Exact dimer ground states of a spin-½ chain with two dimers per cell

Each cell n ∈ ℤ has spins aₙ, bₙ, cₙ and dₙ of length ½ (ħ = 1), in that order. With Tₙ = aₙ + bₙ and Uₙ = cₙ + dₙ,

H = D + λV, D = Σₙ [0.5 Tₙ² + 0.5 Uₙ²], V = Σₙ [bₙ·Tₙ₊₁ + cₙ·Tₙ − bₙ·Uₙ + aₙ₊₁·Uₙ].

Singlets on these dimers have energy 0. Bracket the range −λ₋ ≤ λ ≤ λ₊ in which no state is lower.

Bounds are rounded outwards (lower ones down, upper ones up), but values after ≈ are rounded to the nearest. Percentages come from the printed bounds.

If C is a spin, or a sum of spins, outside a dimer of total spin T, and has length at most ℓ, then −r T²/2 ≤ C·T ≤ ℓ T²/2, with r = 1 for ℓ = ½ and ℓ + 1 otherwise, the triplet being the worst case. H ≥ 0 as long as each dimer's term in D pays for its terms in λV.

For λ > 0, the terms of V, grouped by dimer, obey (bₙ₋₁ + cₙ)·Tₙ ≥ −2 Tₙ²/2 and aₙ₊₁·Uₙ − bₙ·Uₙ ≥ −(1 + 1/2) Uₙ²/2, so λ₊ ≥ 1/2. H is also the sum of the translates of

0.36 T₂² + 0.14 T₃² + 0.11 U₁² + 0.39 U₂² + λ[0.52 b₁·T₂ + 0.48 b₂·T₃ + c₂·T₂ − 0.2 b₁·U₁ − 0.8 b₂·U₂ + 0.5 a₂·U₁ + 0.5 a₃·U₂],

which on b₁…b₃ first turns negative at |λ| = 0.6779 for total spin ½, 0.6796 for 3/2, 0.9110 for 5/2 and 2.3082 for 7/2 (and no sooner for any other), so λ₊ ≥ 0.677.

Any state with ⟨λV⟩ < 0 wins once |λ| > ⟨D⟩/|⟨V⟩|. Trial states that gained little or nothing are left out. As a product state that repeats every two cells, couple b₁ + c₂ (spin 1) with a₂ to total spin ½, pointing down, so that, for example, ⟨b₁·a₂⟩ = −1/2, ⟨bᶻ₁⟩ = −1/3 and ⟨aᶻ₂⟩ = 1/6; likewise b₂ + d₂ with a₃, pointing up; couple c₁ with d₁ to a singlet, so that ⟨c₁·d₁⟩ = −3/4. Per cell this has ⟨D⟩ = 9/8 and ⟨V⟩ = −29/24, so λ₊ ≤ 27/29 ≈ 0.9310. The best state of a finite run, with singlets elsewhere, gives λ₊ ≤ 0.9078 on a₁…b₂ (total spin 0), 0.8346 on a₁…d₂ (0), 0.8244 on a₁…b₃ (0) and 0.7936 on a₁…d₃ (0). Matrix-product states of bond dimension χ give λ₊ ≤ 1.1858/1.5171 ≤ 0.7817 (χ = 4), 0.9888/1.3740 ≤ 0.7197 (χ = 8) and 0.9225/1.2944 ≤ 0.7127 (χ = 16). The shares printed above for b₁…b₃ are rounded, so its optimized bound below is higher. Sharing each term among its copies in a cluster, equally or optimally, gives these lower bounds on λ₊:

best cluster tried of each length | equal shares | optimized | short of 0.7127 by | time
a₁…b₂ | 0.603 | 0.626 | 12% | 0.03 s
b₁…d₂ | 0.621 | 0.655 | 8.1% | 0.04 s
a₁…d₂ | 0.526 | 0.663 | 7.0% | 0.06 s
b₁…b₃ | 0.522 | 0.678 | 4.9% | 0.06 s
a₁…b₃ | 0.643 | 0.688 | 3.5% | 0.1 s
b₁…d₃ | 0.645 | 0.695 | 2.5% | 0.8 s
a₁…d₃ | 0.612 | 0.699 | 1.9% | 4 s

So 0.699 ≤ λ₊ ≤ 0.7127. The lower bound comes from the row a₁…d₃, and the upper from the state with χ = 16, by separate certificates that are not printed.

For λ < 0, the terms of −V, grouped by dimer, obey −(bₙ₋₁ + cₙ)·Tₙ ≥ −Tₙ²/2 and bₙ·Uₙ − aₙ₊₁·Uₙ ≥ −(1 + 1/2) Uₙ²/2, so λ₋ ≥ 2/3. H is also the sum of the translates of

0.5 T₂² + 0.2 U₁² + 0.3 U₂² + λ[b₁·T₂ + c₂·T₂ − 0.16 b₁·U₁ − 0.84 b₂·U₂ + a₂·U₁],

which on b₁…d₂ first turns negative at |λ| = 0.9398 for total spin ½, 0.9309 for 3/2, 0.9374 for 5/2 and 2.0000 for 7/2, so λ₋ ≥ 0.93.

As a product state that repeats every cell, couple b₁ + c₁ (spin 1) with d₁ to total spin ½, pointing up, so that, for example, ⟨b₁·d₁⟩ = −1/2, ⟨bᶻ₁⟩ = 1/3 and ⟨dᶻ₁⟩ = −1/6; point a₁ up. Per cell this has ⟨D⟩ = 7/6 and ⟨V⟩ = 37/36, so λ₋ ≤ 42/37 ≈ 1.1351. Finite runs give λ₋ ≤ 1.1144 on a₁…d₂ (total spin 1), 1.0502 on a₁…b₃ (1) and 1.0314 on a₁…d₃ (1). Matrix-product states give λ₋ ≤ 0.63104/0.62049 ≤ 1.0171 (χ = 8), 0.52328/0.53133 ≤ 0.9849 (χ = 16) and 0.56298/0.57403 ≤ 0.9808 (χ = 32). The shares printed above for b₁…d₂ are rounded, so its optimized bound below is higher. Clusters give these lower bounds on λ₋:

best cluster tried of each length | equal shares | optimized | short of 0.9808 by | time
a₁…b₂ | 0.876 | 0.901 | 8.1% | 0.02 s
b₁…d₂ | 0.700 | 0.932 | 5.0% | 0.02 s
a₁…d₂ | 0.843 | 0.941 | 4.1% | 0.03 s
a₁…a₃ | 0.803 | 0.942 | 4.0% | 0.1 s
a₁…b₃ | 0.826 | 0.945 | 3.7% | 0.3 s
b₁…d₃ | 0.749 | 0.954 | 2.7% | 0.6 s
a₁…d₃ | 0.879 | 0.958 | 2.3% | 3 s

So 0.958 ≤ λ₋ ≤ 0.9808. The lower bound comes from the row a₁…d₃, and the upper from the state with χ = 32, by separate certificates that are not printed.